Frustrating spins 1/2 on an 8-site fragment of the face-centred cubic lattice

All 8 sites have spin s = 1/2. H = Σ J Sᵢ·Sⱼ over 16 bonds:
J = 2 on 2–3, 2–4, 2–5, 2–6, 3–7, 4–7, 7–8
J = −1 on 1–2
J = x on 3–4, 3–5, 3–8, 4–6, 4–8, 5–6, 5–8, 6–8
As x rises from 0, bound the first point x* at which the ground state's total spin changes.

Bounds are rounded outwards (lower ones down, upper ones up), and the intercepts and slopes of the states' lines are rounded up. Percentages come from the printed bounds.

Write H = A + xB. For x ≤ 0, Lieb–Mattis applies to the sublattices {1,2,7} and {3,4,5,6,8}, of spins 3×1/2 = 3/2 and 5×1/2 = 5/2, so S = 1. Let E be the lowest energy with S = 1, and F that of the other 4 sectors. Certified diagonalization (<0.1 s) gives, at x = 0:
S | multiplets | energy ≥ | slope ⟨B⟩ ≤
0 | 14 | −4.997 | −0.272
1 | 28 | −5.641 | 1.818
2 | 20 | −5.307 | 1.813
3 | 7 | −1.810 | 1.890
4 | 1 | 3.249 | 2.001

Split B into solvable pieces, with S(…) summing spins:
  0.5 S(3,6)·S(4,5) ≥ −0.5×1×(1 + 1) = −1
  0.25 S(3,4,8)² ≥ 0.25×(1/2)×(3/2) = 0.1875
  0.25 S(3,5,8)² ≥ 0.25×(1/2)×(3/2) = 0.1875; likewise S(4,6,8)²
  0.25 S(5,6,8)² ≥ 0.25×(1/2)×(3/2) = 0.1875
Pairs in several pieces get their full J: 2×0.5 = 1 on 3–4, 3–5, 3–8, 5–6, 5–8 (and pairs equivalent by symmetry). Subtract the squares' s(s+1) terms, 3×0.75 = 2.25. So B ≥ −1 + 0.1875 + 2×0.1875 + 0.1875 − 2.25 = −2.5. By Weyl, F ≥ −5.307 − 2.5x while E's state at x = 0 gives E ≤ −5.64 + 1.818x, so x* ≥ 0.333/4.318 ≥ 0.0771.

E and F are concave, so they lie above their chords and below their states' lines ⟨A⟩ + x⟨B⟩. The spin holds while one of E's lines is under F's chords, and has changed once one of F's lines is under E's chords. A coarse scan first finds the spin changed at x = 0.5, so start there.
x = 0.5: E ≥ −4.914 with line −4.806 − 0.215x, and F ≥ −5.172 (S = 0) with line −4.965 − 0.411x.
  −5.64 + 1.818x minus F's chord is −0.333 at 0 and 0.441 at 0.5, so x* ≥ 0.5×0.333/0.774 ≥ 0.21.
  −4.965 − 0.411x minus E's chord is 0.676 at 0 and −0.2565 at 0.5, so x* ≤ 0.5×0.676/0.9325 ≤ 0.37.
x = 0.3: E ≥ −5.107 with line −5.617 + 1.703x, and F ≥ −5.094 (S = 0) with line −4.983 − 0.365x.
  [0, 0.3] is safe: at worst, at 0.3, −5.106 < −5.094.
  −5.617 + 1.703x minus F's chord is −0.0121 at 0.3 and 0.4065 at 0.5, so x* ≥ 0.3 + 0.2×0.0121/0.4186 ≥ 0.3057.
  −4.983 − 0.365x minus E's chord is 0.0145 at 0.3 and −0.2515 at 0.5, so x* ≤ 0.3 + 0.2×0.0145/0.266 ≤ 0.3110.
x = 0.313: E ≥ −5.0844 with line −5.6117 + 1.6848x, and F ≥ −5.0981 (S = 0) with line −4.9825 − 0.3687x.
  −5.6117 + 1.6848x minus F's chord is −0.01226 at 0.3 and 0.0137424 at 0.313, so x* ≥ 0.3 + 0.013×0.01226/0.0260024 ≥ 0.3061.
  −4.9825 − 0.3687x minus E's chord is 0.01389 at 0.3 and −0.0135031 at 0.313, so x* ≤ 0.3 + 0.013×0.01389/0.0273931 ≤ 0.3066.

So 0.3061 ≤ x* ≤ 0.3066. The width is 0.16% of the lower end, and Weyl's bound reached 25% of that end. To first order in x, S = 0 would cross at (−4.997 + 5.641)/(1.818 + 0.272) ≈ 0.308. Classical spins start to cant near 0.262. Further diagonalization finds a ground state with S = 0 at x = 0.308, 0.5, 1 and 1.5; S = 1 at x = 2, 3, 5 and 10.